A sum of squares for three coupled anharmonic coordinates

(a) A particle in three dimensions has H = −∇² + V with V = x²z²/2 + y⁴ + 2z⁴ + x²/2 − 2xy + z²/4 (ħ²/2m = 1). E₀ is its lowest energy. Enclose E₀ between a sum of squares and a Gaussian.
(b) As in (a), with V = x²z² + y⁴ + 2z⁴ + x²/2 − 2xy + z²/4.
(c) As in (a), with V = 2x²z² + y⁴ + 2z⁴ + x²/2 − 2xy + z²/4.

Bounds are rounded outwards (lower ones down, upper ones up). Gaps and percentages come from the rounded numbers as printed.

(a) For any real vector field W, H = ΣAᵢ†Aᵢ + U with Aᵢ = ∂ᵢ + Wᵢ and U = V + div W − |W|². So E₀ ≥ min U.

W = (x/4, y/4, z/4) has div W = 3/4 and |W|² = x²/16 + y²/16 + z²/16, so
  U = x²z²/2 + y⁴ + 2z⁴ + 7x²/16 − 2xy − y²/16 + 3z²/16 + 3/4
    = (y² − z²/4 − 263/224)² + (31/16)(z² − 13/56)² + x²z²/2 + y²z²/2 + (7/16)(x − 16y/7)² + z²/2 − 4597/6272
and E₀ ≥ −4597/6272 > −0.74.

W = (0, y/2, 3z/2) has div W = 2 and |W|² = y²/4 + 9z²/4, so
  U = x²z²/2 + y⁴ + 2z⁴ + x²/2 − 2xy − y²/4 − 2z² + 2
    = (y² − 9/8)² + 2(z² − 1/2)² + x²z²/2 + (1/2)(x − 2y)² + 15/64
and E₀ ≥ 15/64 > 0.23.

W = (x/3 − y/2, y − x/2, 3z/2) has div W = 17/6 and |W|² = 13x²/36 − 4xy/3 + 5y²/4 + 9z²/4, so
  U = x²z²/2 + y⁴ + 2z⁴ + 5x²/36 − 2xy/3 − 5y²/4 − 2z² + 17/6
    = (y² − 25/24)² + 2(z² − 1/2)² + x²z²/2 + (5/36)(x − 12y/5)² + y²/30 + 719/576
and E₀ ≥ 719/576 > 1.24.

Upper bound. Let ψ² be Gaussian with covariance C = [[α, κ, 0], [κ, β, 0], [0, 0, δ]] and mean 0, so that its kinetic energy is tr C⁻¹/4. Here ⟨V⟩ = αδ/2 + 3β² + 6δ² + α/2 − 2κ + δ/4. With α = 4/5, β = 2/5, δ = 3/10 and κ = 1/5, E₀ ≤ (5/14 + 5/7 + 5/6) + (3/25 + 12/25 + 27/50 + 2/5 − 2/5 + 3/40) = 13103/4200 < 3.12.

So 1.24 ≤ E₀ ≤ 3.12, a gap of 47% of the zero-point energy (3.99). Numerically (uncertified) E₀ ≈ 2.986. On the same scale the lower bounds −0.74, 0.23 and 1.24 miss it by 93%, 69% and 44%, and the upper by 3.4%.

(b) W = (x/6, y/3, 5z/3) has div W = 13/6 and |W|² = x²/36 + y²/9 + 25z²/9, so
  U = x²z² + y⁴ + 2z⁴ + 17x²/36 − 2xy − y²/9 − 91z²/36 + 13/6
    = (y² − 85/72)² + 2(z² − 91/144)² + x²z² + (17/36)(x − 36y/17)² + 9y²/68 − 89/3456
and E₀ ≥ −89/3456 > −0.03.

W = (x/3 − y/2, 7y/6 − x/2, 3z/2) has div W = 3 and |W|² = 13x²/36 − 3xy/2 + 29y²/18 + 9z²/4, so
  U = x²z² + y⁴ + 2z⁴ + 5x²/36 − xy/2 − 29y²/18 − 2z² + 3
    = (y² − 19/18)² + 2(z² − 1/2)² + x²z² + (5/36)(x − 9y/5)² + y²/20 + 449/324
and E₀ ≥ 449/324 > 1.38.

Upper bound. Here ⟨V⟩ = αδ + 3β² + 6δ² + α/2 − 2κ + δ/4. With α = 2/3, β = 1/3, δ = 1/4 and κ = 1/6, E₀ ≤ (3/7 + 6/7 + 1) + (1/6 + 1/3 + 3/8 + 1/3 − 1/3 + 1/16) = 361/112 < 3.23.

So 1.38 ≤ E₀ ≤ 3.23, a gap of 45% of the zero-point energy (4.10). Numerically (uncertified) E₀ ≈ 3.104. On the same scale the lower bounds −0.03 and 1.38 miss it by 76% and 42%, and the upper by 3.1%.

(c) W = (x/8, y/2, 7z/4) has div W = 19/8 and |W|² = x²/64 + y²/4 + 49z²/16, so
  U = 2x²z² + y⁴ + 2z⁴ + 31x²/64 − 2xy − y²/4 − 45z²/16 + 19/8
    = (y² − 19/16)² + 2(z² − 45/64)² + 2x²z² + (31/64)(x − 64y/31)² + 15y²/248 − 49/2048
and E₀ ≥ −49/2048 > −0.03.

W = (x/3 − y/2, 7y/6 − x/2, 3z/2) has div W = 3 and |W|² = 13x²/36 − 3xy/2 + 29y²/18 + 9z²/4, so
  U = 2x²z² + y⁴ + 2z⁴ + 5x²/36 − xy/2 − 29y²/18 − 2z² + 3
    = (y² − 19/18)² + 2(z² − 1/2)² + 2x²z² + (5/36)(x − 9y/5)² + y²/20 + 449/324
and E₀ ≥ 449/324 > 1.38.

Upper bound. Here ⟨V⟩ = 2αδ + 3β² + 6δ² + α/2 − 2κ + δ/4. With α = 3/5, β = 2/5, δ = 1/5 and κ = 1/5, E₀ ≤ (1/2 + 3/4 + 5/4) + (6/25 + 12/25 + 6/25 + 3/10 − 2/5 + 1/20) = 341/100 = 3.41.

So 1.38 ≤ E₀ ≤ 3.41, a gap of 47% of the zero-point energy (4.28). Numerically (uncertified) E₀ ≈ 3.278. On the same scale the lower bounds −0.03 and 1.38 miss it by 77% and 44%, and the upper by 3.1%.